Anticommuting sets for the Majorana–Hubbard model on a graph of eight sites and 14 bonds

The γᵢ are Hermitian, with γᵢγⱼ + γⱼγᵢ = 2δᵢⱼ, and act on 16 states, of both fermion parities. A string is a Hermitian product such as iγ₁γ₂, and squares to 1. Enclose the lowest eigenvalue E₀ of
  (a) H = iγ₁γ₂ + iγ₁γ₃ + iγ₂γ₃ − iγ₂γ₄ − iγ₂γ₅ − iγ₃γ₅ − iγ₃γ₆ + iγ₄γ₅ + iγ₄γ₇ + iγ₅γ₆ + iγ₅γ₇ + iγ₅γ₈ + iγ₆γ₈ + iγ₇γ₈ + γ₁γ₃γ₅γ₆
  (b) H = 3iγ₁γ₂ + 3iγ₁γ₃ + 3iγ₂γ₃ + 3iγ₂γ₄ + 3iγ₂γ₅ + 3iγ₃γ₅ + 3iγ₃γ₆ + 3iγ₄γ₅ + 3iγ₄γ₇ + 3iγ₅γ₆ + 3iγ₅γ₇ + 3iγ₅γ₈ + 3iγ₆γ₈ + 3iγ₇γ₈ + γ₁γ₂γ₃γ₅ + γ₄γ₅γ₆γ₇

Bounds are rounded outwards (lower ones down, upper ones up). Percentages come from the rounded numbers as printed.

(a) Giving each term its own lowest eigenvalue, E₀ ≥ −15. These terms anticommute:
  iγ₁γ₂ with iγ₁γ₃, iγ₂γ₃, iγ₂γ₄, iγ₂γ₅, γ₁γ₃γ₅γ₆
  iγ₁γ₃ with iγ₂γ₃, iγ₃γ₅, iγ₃γ₆
  iγ₂γ₃ with iγ₂γ₄, iγ₂γ₅, iγ₃γ₅, iγ₃γ₆, γ₁γ₃γ₅γ₆
  iγ₂γ₄ with iγ₂γ₅, iγ₄γ₅, iγ₄γ₇
  iγ₂γ₅ with iγ₃γ₅, iγ₄γ₅, iγ₅γ₆, iγ₅γ₇, iγ₅γ₈, γ₁γ₃γ₅γ₆
  iγ₃γ₅ with iγ₃γ₆, iγ₄γ₅, iγ₅γ₆, iγ₅γ₇, iγ₅γ₈
  iγ₃γ₆ with iγ₅γ₆, iγ₆γ₈
  iγ₄γ₅ with iγ₄γ₇, iγ₅γ₆, iγ₅γ₇, iγ₅γ₈, γ₁γ₃γ₅γ₆
  iγ₄γ₇ with iγ₅γ₇, iγ₇γ₈
  iγ₅γ₆ with iγ₅γ₇, iγ₅γ₈, iγ₆γ₈
  iγ₅γ₇ with iγ₅γ₈, iγ₇γ₈, γ₁γ₃γ₅γ₆
  iγ₅γ₈ with iγ₆γ₈, iγ₇γ₈, γ₁γ₃γ₅γ₆
  iγ₆γ₈ with iγ₇γ₈, γ₁γ₃γ₅γ₆
A sum Σ aP of mutually anticommuting strings squares to Σ a², so it is at least −√(Σ a²). Splitting the terms into such groups,
  iγ₁γ₂ + iγ₂γ₃ − iγ₂γ₄ ≥ −√(1 + 1 + 1) = −√3
  iγ₁γ₃ − iγ₃γ₆ ≥ −√(1 + 1) = −√2
  −iγ₂γ₅ − iγ₃γ₅ + iγ₄γ₅ + iγ₅γ₆ + iγ₅γ₇ + iγ₅γ₈ ≥ −√(1 + 1 + 1 + 1 + 1 + 1) = −√6
  γ₁γ₃γ₅γ₆ + iγ₆γ₈ ≥ −√(1 + 1) = −√2
  iγ₄γ₇ + iγ₇γ₈ ≥ −√(1 + 1) = −√2
and E₀ ≥ −3√2 − √3 − √6 ≥ −8.4242.

Putting a = ⟨P⟩ gives Σ⟨P⟩² ≤ 1 on any such set. These inequalities can be added with weights, even where the sets overlap. The weighted sets
  2 × {iγ₁γ₂, iγ₂γ₃, iγ₂γ₄, iγ₂γ₅}
  4 × {iγ₁γ₃, iγ₂γ₃, iγ₃γ₅, iγ₃γ₆}
  2 × {iγ₁γ₂, iγ₂γ₃, iγ₂γ₅, γ₁γ₃γ₅γ₆}
  2 × {iγ₂γ₄, iγ₄γ₅, iγ₄γ₇}
  3 × {iγ₂γ₅, iγ₃γ₅, iγ₄γ₅, iγ₅γ₆, iγ₅γ₇, iγ₅γ₈}
  1 × {iγ₂γ₅, iγ₄γ₅, iγ₅γ₇, iγ₅γ₈, γ₁γ₃γ₅γ₆}
  1 × {iγ₃γ₆, iγ₅γ₆, iγ₆γ₈}
  1 × {iγ₅γ₈, iγ₆γ₈, γ₁γ₃γ₅γ₆}
  2 × {iγ₄γ₇, iγ₅γ₇, iγ₇γ₈}
  2 × {iγ₅γ₈, iγ₆γ₈, iγ₇γ₈}
add up to 4⟨iγ₁γ₂⟩² + 4⟨iγ₁γ₃⟩² + 8⟨iγ₂γ₃⟩² + 4⟨iγ₂γ₄⟩² + 8⟨iγ₂γ₅⟩² + 7⟨iγ₃γ₅⟩² + 5⟨iγ₃γ₆⟩² + 6⟨iγ₄γ₅⟩² + 4⟨iγ₄γ₇⟩² + 4⟨iγ₅γ₆⟩² + 6⟨iγ₅γ₇⟩² + 7⟨iγ₅γ₈⟩² + 4⟨iγ₆γ₈⟩² + 4⟨iγ₇γ₈⟩² + 4⟨γ₁γ₃γ₅γ₆⟩² ≤ 20. By Cauchy–Schwarz, with each squared coupling divided by its coefficient in that sum,
  ⟨H⟩² ≤ 20·(1/4 + 1/4 + 1/8 + 1/4 + 1/8 + 1/7 + 1/5 + 1/6 + 1/4 + 1/4 + 1/6 + 1/7 + 1/4 + 1/4 + 1/4) = 1289/21,
so E₀ ≥ −7.8346.

For an upper bound, start from the state with iγ₂γ₄ = iγ₃γ₆ = 1, iγ₁γ₅ = iγ₇γ₈ = −1. With c = cos θ and s = sin θ, U = exp(iθG/2) has U†PU = cP + i·sPG if P anticommutes with G. Apply U in turn for
  G = iγ₃γ₅, c₁ = 3/5, s₁ = −4/5
  G = iγ₂γ₆, c₂ = 12/13, s₂ = −5/13
  G = iγ₄γ₈, c₃ = 4/5, s₃ = 3/5
  G = iγ₅γ₇, c₄ = 12/13, s₄ = −5/13
Only products of the fixed strings have nonzero means in the starting state, so ⟨iγ₁γ₂⟩ = ⟨iγ₃γ₅⟩ = ⟨iγ₅γ₇⟩ = 0, ⟨iγ₁γ₃⟩ = s₁ = −4/5, ⟨iγ₂γ₃⟩ = c₁s₂ = −3/13, ⟨iγ₂γ₄⟩ = c₂c₃ = 48/65, ⟨iγ₂γ₅⟩ = s₁s₂c₄ = 48/169, ⟨iγ₃γ₆⟩ = c₁c₂ = 36/65, ⟨iγ₄γ₅⟩ = s₃s₄ = −3/13, ⟨iγ₄γ₇⟩ = −s₃c₄ = −36/65, ⟨iγ₅γ₆⟩ = s₁c₂c₄ = −576/845, ⟨iγ₅γ₈⟩ = c₃s₄ = −4/13, ⟨iγ₆γ₈⟩ = s₂s₃ = −3/13, ⟨iγ₇γ₈⟩ = −c₃c₄ = −48/65, ⟨γ₁γ₃γ₅γ₆⟩ = −c₂c₄ = −144/169. This gives ⟨H⟩ = −4/5 − 3/13 − 48/65 − 48/169 − 36/65 − 3/13 − 36/65 − 576/845 − 4/13 − 3/13 − 48/65 − 144/169 = −5241/845 ≤ −6.2023.

Hence −7.8346 ≤ E₀ ≤ −6.2023, a gap of 26% of the trial energy's depth below the spectrum's mean (at 0). Numerically (uncertified) E₀ ≈ −6.4782, so the lower bound has 83% of the slack. In the numerical ground state the sets have Σ⟨P⟩² ≈ 0.66, 0.91, 0.88, 0.87, 0.80, 0.92, 0.72, 0.83, 0.86, 0.61. Equality in the bound would need, among other things, ⟨iγ₁γ₂⟩ ≈ −0.64, ⟨iγ₆γ₈⟩ ≈ −0.64 and ⟨iγ₅γ₇⟩ ≈ −0.43, where that state has −0.21, −0.24 and −0.08.

(b) Term by term, E₀ ≥ −44. These terms anticommute:
  iγ₁γ₂ with iγ₁γ₃, iγ₂γ₃, iγ₂γ₄, iγ₂γ₅
  iγ₁γ₃ with iγ₂γ₃, iγ₃γ₅, iγ₃γ₆
  iγ₂γ₃ with iγ₂γ₄, iγ₂γ₅, iγ₃γ₅, iγ₃γ₆
  iγ₂γ₄ with iγ₂γ₅, iγ₄γ₅, iγ₄γ₇, γ₁γ₂γ₃γ₅, γ₄γ₅γ₆γ₇
  iγ₂γ₅ with iγ₃γ₅, iγ₄γ₅, iγ₅γ₆, iγ₅γ₇, iγ₅γ₈, γ₄γ₅γ₆γ₇
  iγ₃γ₅ with iγ₃γ₆, iγ₄γ₅, iγ₅γ₆, iγ₅γ₇, iγ₅γ₈, γ₄γ₅γ₆γ₇
  iγ₃γ₆ with iγ₅γ₆, iγ₆γ₈, γ₁γ₂γ₃γ₅, γ₄γ₅γ₆γ₇
  iγ₄γ₅ with iγ₄γ₇, iγ₅γ₆, iγ₅γ₇, iγ₅γ₈, γ₁γ₂γ₃γ₅
  iγ₄γ₇ with iγ₅γ₇, iγ₇γ₈
  iγ₅γ₆ with iγ₅γ₇, iγ₅γ₈, iγ₆γ₈, γ₁γ₂γ₃γ₅
  iγ₅γ₇ with iγ₅γ₈, iγ₇γ₈, γ₁γ₂γ₃γ₅
  iγ₅γ₈ with iγ₆γ₈, iγ₇γ₈, γ₁γ₂γ₃γ₅, γ₄γ₅γ₆γ₇
  iγ₆γ₈ with iγ₇γ₈, γ₄γ₅γ₆γ₇
  iγ₇γ₈ with γ₄γ₅γ₆γ₇
  γ₁γ₂γ₃γ₅ with γ₄γ₅γ₆γ₇
Grouping the terms,
  3iγ₁γ₂ + 3iγ₁γ₃ + 3iγ₂γ₃ ≥ −√(9 + 9 + 9) = −3√3
  3iγ₂γ₄ + γ₁γ₂γ₃γ₅ ≥ −√(9 + 1) = −√10
  3iγ₂γ₅ + 3iγ₃γ₅ + 3iγ₄γ₅ + 3iγ₅γ₆ + 3iγ₅γ₇ + 3iγ₅γ₈ ≥ −√(9 + 9 + 9 + 9 + 9 + 9) = −3√6
  3iγ₃γ₆ + γ₄γ₅γ₆γ₇ + 3iγ₆γ₈ ≥ −√(9 + 1 + 9) = −√19
  3iγ₄γ₇ + 3iγ₇γ₈ ≥ −√(9 + 9) = −3√2
and E₀ ≥ −3√2 − 3√3 − 3√6 − √10 − √19 ≥ −24.3085.

The weighted sets
  4 × {iγ₁γ₂, iγ₂γ₃, iγ₂γ₄, iγ₂γ₅}
  4 × {iγ₁γ₃, iγ₂γ₃, iγ₃γ₅, iγ₃γ₆}
  2 × {iγ₂γ₄, iγ₄γ₅, iγ₄γ₇}
  3 × {iγ₂γ₅, iγ₃γ₅, iγ₄γ₅, iγ₅γ₆, iγ₅γ₇, iγ₅γ₈}
  2 × {iγ₄γ₅, iγ₅γ₆, iγ₅γ₇, iγ₅γ₈, γ₁γ₂γ₃γ₅}
  1 × {iγ₃γ₆, iγ₅γ₆, iγ₆γ₈}
  2 × {iγ₄γ₇, iγ₅γ₇, iγ₇γ₈}
  3 × {iγ₅γ₈, iγ₆γ₈, iγ₇γ₈, γ₄γ₅γ₆γ₇}
add up to 4⟨iγ₁γ₂⟩² + 4⟨iγ₁γ₃⟩² + 8⟨iγ₂γ₃⟩² + 6⟨iγ₂γ₄⟩² + 7⟨iγ₂γ₅⟩² + 7⟨iγ₃γ₅⟩² + 5⟨iγ₃γ₆⟩² + 7⟨iγ₄γ₅⟩² + 4⟨iγ₄γ₇⟩² + 6⟨iγ₅γ₆⟩² + 7⟨iγ₅γ₇⟩² + 8⟨iγ₅γ₈⟩² + 4⟨iγ₆γ₈⟩² + 5⟨iγ₇γ₈⟩² + 2⟨γ₁γ₂γ₃γ₅⟩² + 3⟨γ₄γ₅γ₆γ₇⟩² ≤ 21. By Cauchy–Schwarz,
  ⟨H⟩² ≤ 21·(9/4 + 9/4 + 9/8 + 9/6 + 9/7 + 9/7 + 9/5 + 9/7 + 9/4 + 9/6 + 9/7 + 9/8 + 9/4 + 9/5 + 1/2 + 1/3) = 10007/20,
so E₀ ≥ −22.3686.

For an upper bound, start from the state with iγ₂γ₃ = iγ₁γ₅ = iγ₄γ₇ = iγ₆γ₈ = −1. Apply U in turn for
  G = iγ₂γ₅, c₁ = 3/5, s₁ = −4/5
  G = iγ₅γ₈, c₂ = 4/5, s₂ = 3/5
  G = iγ₆γ₇, c₃ = 15/17, s₃ = 8/17
  G = iγ₃γ₄, c₄ = 4/5, s₄ = 3/5
Then ⟨iγ₁γ₂⟩ = s₁ = −4/5, ⟨iγ₁γ₃⟩ = ⟨iγ₂γ₅⟩ = ⟨iγ₅γ₈⟩ = 0, ⟨iγ₂γ₃⟩ = −c₁c₄ = −12/25, ⟨iγ₂γ₄⟩ = −c₁s₄ = −9/25, ⟨iγ₃γ₅⟩ = s₁c₂c₄ = −64/125, ⟨iγ₃γ₆⟩ = −s₃s₄ = −24/85, ⟨iγ₄γ₅⟩ = s₁c₂s₄ = −48/125, ⟨iγ₄γ₇⟩ = −c₃c₄ = −12/17, ⟨iγ₅γ₆⟩ = −s₂c₃ = −9/17, ⟨iγ₅γ₇⟩ = −s₂s₃ = −24/85, ⟨iγ₆γ₈⟩ = −c₂c₃ = −12/17, ⟨iγ₇γ₈⟩ = −c₂s₃ = −32/85, ⟨γ₁γ₂γ₃γ₅⟩ = −c₂c₄ = −16/25, ⟨γ₄γ₅γ₆γ₇⟩ = −s₂c₄ = −12/25. This gives ⟨H⟩ = 3·(−4/5) + 3·(−12/25) + 3·(−9/25) + 3·(−64/125) + 3·(−24/85) + 3·(−48/125) + 3·(−12/17) + 3·(−9/17) + 3·(−24/85) + 3·(−12/17) + 3·(−32/85) − 16/25 − 12/25 ≤ −17.3750.

Hence −22.3686 ≤ E₀ ≤ −17.3750, a gap of 29% of the trial energy's depth below the spectrum's mean (at 0). Numerically E₀ ≈ −18.1360, so the lower bound has 85% of the slack. In the ground state the sets have Σ⟨P⟩² ≈ 0.94, 0.68, 0.64, 0.83, 0.88, 0.74, 0.69, 0.87. Equality in the bound would need, among other things, ⟨iγ₁γ₃⟩ ≈ −0.70, ⟨iγ₂γ₅⟩ ≈ −0.40 and ⟨iγ₅γ₈⟩ ≈ −0.35, where that state has −0.23, 0.02 and −0.10.